Casimir bounds for spins 1 and 3/2 on a 7-site fragment of the triangular lattice

Sites 1, 5 have spin s = 3/2; sites 2, 3, 4, 6, 7 have spin s = 1. H = Σ J Sᵢ·Sⱼ over 9 bonds:
J = 4 on 3–5, 5–6, 5–7
J = 3 on 2–3, 2–4, 3–4
J = 2 on 4–5, 6–7
J = 1 on 1–2
Bound E₀, the lowest of its 3888 energies, by splitting H into solvable pieces.

Bounds are rounded outwards (lower ones down, upper ones up). Gaps, the slack and its shares come from the printed numbers.

If H is a sum of pieces, E₀ is at least the sum of their lowest eigenvalues. S(A) sums the spins on the sites A, so S(A)² = Σ s(s+1) + 2Σ Sᵢ·Sⱼ. Two such spins of sizes a and b, coupled to c (written a ⊗ b → c), have S(A)·S(B) = [c(c+1) − a(a+1) − b(b+1)]/2. Images are under (6 7).

Minimizing each bond, E₀ ≥ −1×(3/2 + 1) − 3×3×1×(1 + 1) − 3×4×1×(3/2 + 1) − 2×1×(3/2 + 1) − 2×1×(1 + 1) = −59.5. That would need S₅·S(3,4,6,7) = −4×2.5 = −10, below its minimum −7.5.

A star is a site with some of its neighbours. A linear program shares the couplings among stars:
  2 S₅·S(3,4,6,7) ≥ −2×(3/2)×(4 + 1) = −15
  S₂·S(1,3,4) ≥ −1×(7/2 + 1) = −4.5
  S₃·S(2,4,5) ≥ −1×(7/2 + 1) = −4.5
  S₅·S(3,6,7) ≥ −(3/2)×(3 + 1) = −6
  0.5 S₂·S(3,4) ≥ −0.5×1×(2 + 1) = −1.5
  0.5 S₃·S(2,4) ≥ −0.5×1×(2 + 1) = −1.5
  1.5 S₄·S(2,3) ≥ −1.5×1×(2 + 1) = −4.5
  S₆·S(5,7) ≥ −1×(5/2 + 1) = −3.5; likewise S₇·S(5,6)
Pairs in several pieces get their full J: 2×1 + 2×0.5 = 3 on 2–3; 1.5 + 1 + 0.5 = 3 on 2–4, 3–4; 2 + 2×1 = 4 on 3–5, 5–6; 2×1 = 2 on 6–7 (and pairs equivalent by symmetry). So E₀ ≥ −15 − 4.5 − 4.5 − 6 − 1.5 − 1.5 − 4.5 − 2×3.5 = −44.5. No weights do better: ⟨Sᵢ·Sⱼ⟩ = −1.5 on 1–2, 2–3, 2–4, 3–4, 3–5, 4–5; −2.25 on 5–6, 5–7; −1.25 on 6–7 obeys all such inequalities at this energy. But it makes S(5,6,7)² = 7.75 + 2×(−2×2.25 − 1.25) = −3.75, below its minimum 0.75.

Adding triangles:
  S₂·S(1,3,4) ≥ −1×(7/2 + 1) = −4.5
  2 S₅·S(3,6,7) ≥ −2×(3/2)×(3 + 1) = −12
  S₂·S(3,4) ≥ −1×(2 + 1) = −3
  0.5 S(2,3,4)² ≥ 0
  S(3,4,5)² ≥ (1/2)×(3/2) = 0.75
  S(5,6,7)² ≥ (1/2)×(3/2) = 0.75
Pairs in several pieces get their full J: 3×1 = 3 on 2–3, 2–4; 2 + 1 = 3 on 3–4; 2×2 = 4 on 3–5, 5–6. Subtract the squares' s(s+1) terms, 5.5×2 + 2×3.75 = 18.5. So E₀ ≥ −4.5 − 12 − 3 + 0.75 + 0.75 − 18.5 = −36.5. Bicliques such as S(2,5)·S(3,4) gain nothing.

S(A)², S(B)² and S(A)·S(B) commute, so mixed pieces are solvable too, bonded or not:
  2 S₅·S(3,4,6,7) + (3/8) S(3,4,6,7)² is least at 3/2 ⊗ 4 → 5/2: 2×(−15/2) + (3/8)×20 = −15/2
  S₂·S(1,3,4) + (1/7) S(1,3,4)² is least at 1 ⊗ 7/2 → 5/2: (−9/2) + (1/7)×(63/4) = −9/4
  −(3/4) S(3,4)·S(6,7) + (3/8) S(3,4)² + (1/8) S(6,7)² is least at 2 ⊗ 2 → 4: −(3/4)×4 + (3/8)×6 + (1/8)×6 = 0
  2 S₅·S(3,6,7) + (1/2) S(3,6,7)² is least at 3/2 ⊗ 3 → 3/2: 2×(−6) + (1/2)×12 = −6
  −(2/7) S₁·S(3,4) + (3/28) S(3,4)² is least at 3/2 ⊗ 2 → 7/2: −(2/7)×3 + (3/28)×6 = −3/14
  2 S₂·S(3,4) + (1/2) S(3,4)² is least at 1 ⊗ 2 → 1: 2×(−3) + (1/2)×6 = −3
  −S₃·S₆ ≥ −1×1 = −1; likewise S₃·S₇
Pairs in several pieces get their full J: 2/7 − 2/7 = 0 on 1–3, 1–4; 2 + 1 = 3 on 2–3, 2–4; 1 + 2×3/4 + 2/7 + 3/14 = 3 on 3–4; 2×2 = 4 on 3–5, 5–6; 1 + 3/4 − 3/4 − 1 = 0 on 3–6; 3/4 − 3/4 = 0 on 4–6; 1 + 3/4 + 1/4 = 2 on 6–7 (and pairs equivalent by symmetry). Subtract the squares' s(s+1) terms, (1/7)×(15/4) + (11/2)×2 = 323/28. So E₀ ≥ −15/2 − 9/4 − 6 − 3/14 − 3 − 2×1 − 323/28 = −65/2.

Any state's mean energy bounds E₀ from above. A collinear state with 2, 5 down frustrates 3–4, 6–7 and gives −3×6 − 3×3 − 1.5 + 2 + 3 = −23.5. In a coupled state Sᵢ acts as gᵢS(A) (projection theorem), with g = 1 at first. Joining A to B adds the energy K times the product S(A)·S(B), where K = Σ J gᵢgⱼ over the bonds between them:
  Align S(1,4) to 5/2: g = 2/5 for s = 1 and 3/5 for s = 3/2.
  Align S(3,6,7) to 3: g = 1/3, inner bonds 2×1 = 2.
  S(3,6,7) with S₅, 3 ⊗ 3/2 → 3/2: product (3.75 − 12 − 3.75)/2 = −6, K = 3×4×(1/3) = 4, energy −24; g scales by (12 − 6)/3.75 = 8/5 and −3/5.
  S(1,4) with S(3,5,6,7), 5/2 ⊗ 3/2 → 4: product (20 − 8.75 − 3.75)/2 = 3.75, K = 3×(2/5)×(8/15) + 2×(−3/5)×(2/5) = 0.16, energy 0.6; g scales by (8.75 + 3.75)/20 = 5/8 and 3/8.
  S(1,3…7) with S₂, 4 ⊗ 1 → 3: product (12 − 20 − 2)/2 = −5, K = 1×(3/8) + 3×(1/5) + 3×(1/4) = 1.725, energy −8.625.
So E₀ ≤ 2 − 24 + 0.6 − 8.625 = −30.025, with S = 3.

method | certified E₀ | relative gap to −31.103
9 bonds | ≥ −59.500 | 91%
+ 25 stars | ≥ −44.500 | 43%
+ 3 triangles | ≥ −36.500 | 17%
+ 1 biclique | ≥ −36.500 | 17%
8 pieces as above | ≥ −32.500 | 4.5%
SDP, ⟨O†O⟩ ≥ 0 for O linear in the spins (16 moments, <0.1 s) | ≥ −43.080 | 39%
SDP, O quadratic (167 moments, <0.1 s) | ≥ −31.209 | 0.34%
collinear | ≤ −23.500 | 24%
coupled | ≤ −30.025 | 3.5%
diagonalization (blocks ≤ 150, <0.1 s) | −31.104 to −31.103 | 0

Uncertified ⟨Sᵢ·Sⱼ⟩, averaged over images, in the ground state (coupled state in brackets): −1.47 (−1.88) on 1–2, −1.26 (−1.00) on 2–3, −1.48 (−1.25) on 2–4, 0.96 (0.80) on 3–4, −1.91 (−2.00) on 3–5, −1.42 (−0.90) on 4–5, −1.97 (−2.00) on 5–6, 1.00 (1.00) on 6–7. The last split's slack, −31.103 + 32.5 = 1.397, divides among its pieces by how far their means in that state (from unrounded correlations) exceed their minima:
piece | mean | minimum | share with images
2 S₂·S(3,4) + 0.5 S(3,4)² | −2.53 | −3 | 34%
2 S₅·S(3,6,7) + 0.5 S(3,6,7)² | −5.794 | −6 | 15%
2 S₅·S(3,4,6,7) + 0.375 S(3,4,6,7)² | −7.30 | −7.5 | 14%
−0.75 S(3,4)·S(6,7) + 0.375 S(3,4)² + 0.125 S(6,7)² | 0.185 | 0 | 13%
S₂·S(1,3,4) + (1/7) S(1,3,4)² | −2.09 | −2.25 | 11%
−(2/7) S₁·S(3,4) + (3/28) S(3,4)² | −0.11 | −3/14 | 7%
−S₃·S₆ | −0.962 | −1 | 5%
Rounding makes the shares total 99%.

Diagonalization finds S = 3 for the ground state. It puts other total spins, led by 2, above −30.199, so at least 0.904 higher.